Is there a complete gap above band 6 of a rectangular lattice with plane group p2mg?

An atom in the infinite continuum has H = −∇² + V with

V = 2.5 cos y + 5 sin x sin y + 4 cos 2x.

The coordinates are the phases bᵢ·r of the cell's reciprocal basis, so ∇² = ∂x² + 2∂y², with energies in units of ħ²b₁²/2m. Reciprocal vectors G = (h, j) have integer entries, and |G|² = h² + 2j². Bound Δ = min E₇(k) − max E₆(k), over the whole Brillouin zone of the primitive cell.

Bounds are rounded outwards (lower ones down, upper ones up), and squared distances are rounded up. Percentages and bounds on Δ come from the printed numbers, unless marked “before rounding” or “by slope”.

Term by term V ≥ −(2.5×1 + 5×1 + 4×1) = −11.5, and subdividing the cell proves V ≥ v = −9.6. Treated as separate oscillators (uncertified), the wells give Δ ≈ 3.1.

well at (in units of π) | per primitive cell | V | curvatures κ | quanta √(2κ) | lowest level
(1/2, 1.35) | 2 | −9.59 | 11.2, 20.5 | 4.73, 6.40 | −4.03

Symmetry and time reversal leave 1/4 of the zone, a quadrilateral with corners Γ = (0, 0), X = (1/2, 0), Y = (0, 1/2) and S = (1/2, 1/2), where |k|² ≤ 3/4. Plane waves up to a cutoff give upper bounds. On the rest H(k) ≥ d(G) = (|G| − |k|max)² − 9.6. If every d exceeds 3.2, subtracting Σ V|G⟩⟨G|V/(d − 3.2) over them (Schur) gives a lower matrix, whose levels below 3.2 are lower bounds at every k. Where a coarse search puts the edges, the two matrices give:

G² up to | waves | least d | E₆ at Γ | E₇ at Γ
4 | 11 | (√6 − 0.866)² − 9.6 ≈ −7.1 | ≤ 2.67, no lower bound | ≤ 3.60, no lower bound
11 | 27 | (√12 − 0.866)² − 9.6 ≈ −2.8 | ≤ 1.39, no lower bound | ≤ 2.49, no lower bound
22 | 51 | (√24 − 0.866)² − 9.6 ≈ 6.7 | [0.79, 0.99] | [2.133, 2.202]
44 | 101 | (√48 − 0.866)² − 9.6 ≈ 27.2 | [0.94869, 0.94903] | [2.18762, 2.18772]
81 | 183 | (√82 − 0.866)² − 9.6 ≈ 57.5 | [0.94884, 0.94885] | [2.18766, 2.18767]

With 183 waves, the symmetry points and corners show that Δ ≤ 2.19 − 0.94 = 1.25:

k | levels for V = 0 | lower bands, roughly | E₆ | E₇
Γ | 0, 1 (×2), 2 (×2), 3 (×4) | −4.5, −4.5, −0.5, −0.4, 0.4 | [0.94, 0.95] | [2.18, 2.19]
X | 1/4 (×2), 9/4 (×6) | −4.5, −4.5, −0.5, −0.5, 0.6 | [0.64, 0.65] | [2.28, 2.29]
Y | 1/2 (×2), 3/2 (×4), 9/2 (×6) | −4.5, −4.5, −0.6, −0.6, 0.4 | [0.92, 0.93] | [3.02, 3.03]
S | 3/4 (×4), 11/4 (×4) | −4.5, −4.5, −0.6, −0.6, 0.7 | [0.66, 0.67] | [3.11, 3.12]

In between, use that H(k) − |k|² is affine in k. Cut the domain into six cells and freeze the six lowest states of each centre. Their top Ritz value is at least E₆ and convex in k, so the corners prove E₆ ≤ 1.13:

corners | top Ritz value there
Γ, (0, 1/4), (1/4, 1/4) | 1.05, 0.98, 0.96
Γ, (1/4, 0), (1/4, 1/4) | 1.07, 0.89, 0.94
(0, 1/4), Y, (1/4, 1/4) | 0.98, 1.02, 0.97
(1/4, 0), X, (1/4, 1/4) | 0.89, 0.73, 0.94
(1/4, 1/4), Y, S | 0.92, 1.13, 0.86
(1/4, 1/4), X, S | 0.92, 0.82, 0.85

For E₇, cut the domain afresh, and in each cell add to the lower matrix a large multiple of the projector on the centre's six lowest states. That has rank six, so the least eigenvalue μ is still at most E₇. For any point c, μ − |k − c|² is concave in k, so its least value at the corners bounds the whole cell. With rounded entries this gives E₇ ≥ 2.05:

corners | μ there | c | squared distance to c | least difference
Γ, (0, 1/4), (1/4, 1/4) | 2.05, 2.48, 2.52 | Γ | 0, 0.13, 0.19 | 2.05
Γ, X, (1/4, 1/4) | 2.12, 2.24, 2.43 | (0.13, 0) | 0.02, 0.14, 0.14 | 2.10
(0, 1/4), Y, (1/4, 1/4) | 2.48, 2.94, 2.51 | (0.07, 0.25) | 0.01, 0.13, 0.04 | 2.47
(1/4, 1/4), Y, S | 2.47, 2.95, 3.05 | (1/4, 1/4) | 0, 0.19, 0.19 | 2.47
(1/4, 1/4), X, (1/2, 1/4) | 2.51, 2.15, 2.57 | X | 0.19, 0, 0.13 | 2.15
(1/4, 1/4), (1/2, 1/4), S | 2.53, 2.57, 3.01 | (0.29, 0.25) | 0.01, 0.05, 0.17 | 2.52

Conversely, E₆ ≥ 0.9488450 at Γ and E₇ ≤ 2.1876632 there too, so Δ ≤ 1.2388182. The slack is the distance to that, as a share of its size. Now bisect the worst cell repeatedly, each half keeping its parent's bound if that is better. Here the corner values and distances aren't rounded. For comparison, the last column uses only that √(E + 9.6) has slope at most 1 in k, with at least as many cells.

cells | max E₆ ≤ | min E₇ ≥ | Δ ≥ | slack | time | Δ ≥, by slope
2 + 2 | 1.33 | 1.78 | 0.45 | 64% | 46 ms | −5.19
6 + 6 | 1.13 | 2.05 | 0.92 | 26% | 0.2 s | −2.27
24 + 24 | 0.960 | 2.186 | 1.226 | 1.0% | 0.9 s | −0.46
100 + 100 | 0.9488477 | 2.1876630 | 1.2388153 | 0.00023% | 3.7 s | 0.51

So 1.2388153 ≤ Δ ≤ 1.2388182, and the gap is complete. Before rounding, the cutoff's uncertainty in the two levels behind the upper bound makes up 19% of this interval. Discarding the cells whose bounds rule them out puts the maximum within 0.028 of Γ and the minimum within 0.00098 of Γ, up to symmetry. The oscillator estimate is about 2.5 times the gap.

The same proof at other depths gives:

V scaled by | max E₆ | min E₇ | Δ
0.25 | [2.79, 2.81] | [2.38, 2.39] | [−0.43, −0.40]
0.5 | [2.59, 2.60] | [2.47, 2.48] | [−0.13, −0.11]
0.75 | [1.88, 1.89] | [2.37, 2.38] | [0.48, 0.50]
1 | [0.9488450, 0.9488477] | [2.1876630, 2.1876632] | [1.2388153, 1.2388182]

The gap opens between 0.5 and 0.75 times this depth.